A donor off centre in a square quantum well in a magnetic field

An electron between hard walls at z = 0 and 0.25 has H = ½(p + A)² − 1/r, with r measured from z = 0.0625 on the axis, and A = 0.25(−y, x), in effective atomic units. In the continuum, enclose E, the lowest level with L_z = 0, measured from 8π² + 0.25.

Bounds are rounded outwards (lower ones down, upper ones up), with the costs Δ rounded down, and θ and the lowest K up. Percentages come from the printed bounds, and the one after “at most” is rounded up.

With ρ the distance in the plane, 1/r ≤ 1/ρ, and dropping the diamagnetic term gives the two-dimensional level n = 1/2, E ≥ −2 − 0.25, the last term being B(L_z − 1)/2.

Subband n is sin(nπz/0.25). The next six subbands, 2, 3, 4, 5, 6 and 7, cost 3, 8, 15, 24, 35 and 48 times 8π² more than the lowest, or at least Δ = 236, 631, 1184, 1894, 2763 and 3789. Hydrogen's ground state and the diamagnetic inequality give ⟨1/r⟩ ≤ √(2⟨K⟩) for the whole kinetic energy K. The ratio of that bound to K's excess over the threshold falls as K grows. So in the higher subbands it is greatest at their lowest K, about 317, where it's √634/236 ≤ θ = 0.11. So 0.89Δ is left after the attraction. Let V(ρ) be the elements of 1/r from the lowest subband, with V₁ the diagonal one. Keeping that subband alone, the planar well of depth V₁ bounds E from above. Completing a square with each higher subband's remaining cost gives the deeper well W = V₁ + ΣV²/(0.89Δ), which bounds it from below. The table shows three of the V. Its W sums five, unrounded, and charges the rest of the variance to the sixth Δ.
ρ | 1/ρ | V₁ | V to 2 | V to 3 | V to 4 | variance of 1/r | W | 0.9/ρ + 0.24 + 0.03125ρ²
0.01 | 100 | 25.6 | 18 | 6.8 | −2.6 | 540 | 27.3 | 90.2
0.02 | 50.0 | 20.1 | 11 | 2.8 | −2.0 | 160 | 20.7 | 45.2
0.03 | 33.3 | 16.9 | 7.7 | 1.1 | −1.4 | 68 | 17.2 | 30.2
0.05 | 20.0 | 13.0 | 4.2 | 0.0050 | −0.71 | 18 | 13.1 | 18.2
0.09 | 11.1 | 8.95 | 1.6 | −0.27 | −0.17 | 2.7 | 8.96 | 10.2
0.2 | 5.00 | 4.69 | 0.27 | −0.091 | 4.4e-4 | 0.081 | 4.69 | 4.74
0.3 | 3.33 | 3.23 | 0.092 | −0.035 | 0.0035 | 0.0096 | 3.23 | 3.24
0.5 | 2.00 | 1.98 | 0.021 | −0.0087 | 0.0014 | 5.4e-4 | 1.98 | 2.05
0.9 | 1.11 | 1.11 | 0.0038 | −0.0016 | 2.8e-4 | 1.7e-5 | 1.11 | 1.27
2 | 0.500 | 0.500 | 3.5e-4 | −1.5e-4 | 2.8e-5 | 1.5e-7 | 0.500 | 0.815
The last column is proved to exceed W, so E ≥ −0.25 − 0.24 − 0.9²/(2·0.5²) ≥ −2.11. The mean squared separation along z is 0.0625·(7/48 − 0.5/π²) ≈ 0.005948, so far out V₁ ≈ 1/ρ − 0.00297/ρ³.

Fine staircases put V₁'s level between −1.69761 and −1.69482, so E ≤ −1.69482. All the V² add up to the variance of 1/r in the lowest subband, so W's sum can stop after a few terms, with the remainder charged to the next Δ:
terms | next Δ | lower | gap/binding | seconds
0 | 236 | −1.70491 | 0.60% | 0.6
1 | 631 | −1.70332 | 0.50% | 0.5
2 | 1184 | −1.70294 | 0.48% | 0.6
3 | 1894 | −1.70279 | 0.47% | 0.6
5 | 3789 | −1.70271 | 0.47% | 0.5
So one subband misses at most 0.47% of the binding energy, which is taken at the upper bound. The staircases' own error is 35% of the last gap.

The one-subband state has ⟨ρ⟩ ≈ 0.620 and ⟨V₁⟩ ≈ 2.63, and ⟨V²⟩/Δ is 0.99/236 ≈ 0.0042 for 2, 0.080/631 ≈ 1.3e-4 for 3, 0.023/1184 ≈ 1.9e-5 for 4, 0.10/1894 ≈ 5.3e-5 for 5 and 0.092/2763 ≈ 3.3e-5 for 6 (uncertified).

Scaling the whole geometry, with each E measured from its own subband:
width | θ | lower | upper | gap/binding
0.075 | 0.032 | −2.00706 | −2.00483 | 0.11%
0.15 | 0.064 | −1.85261 | −1.84826 | 0.24%
0.2 | 0.085 | −1.77169 | −1.76568 | 0.34%
0.25 | 0.11 | −1.70271 | −1.69482 | 0.47%
0.3 | 0.13 | −1.64278 | −1.63287 | 0.61%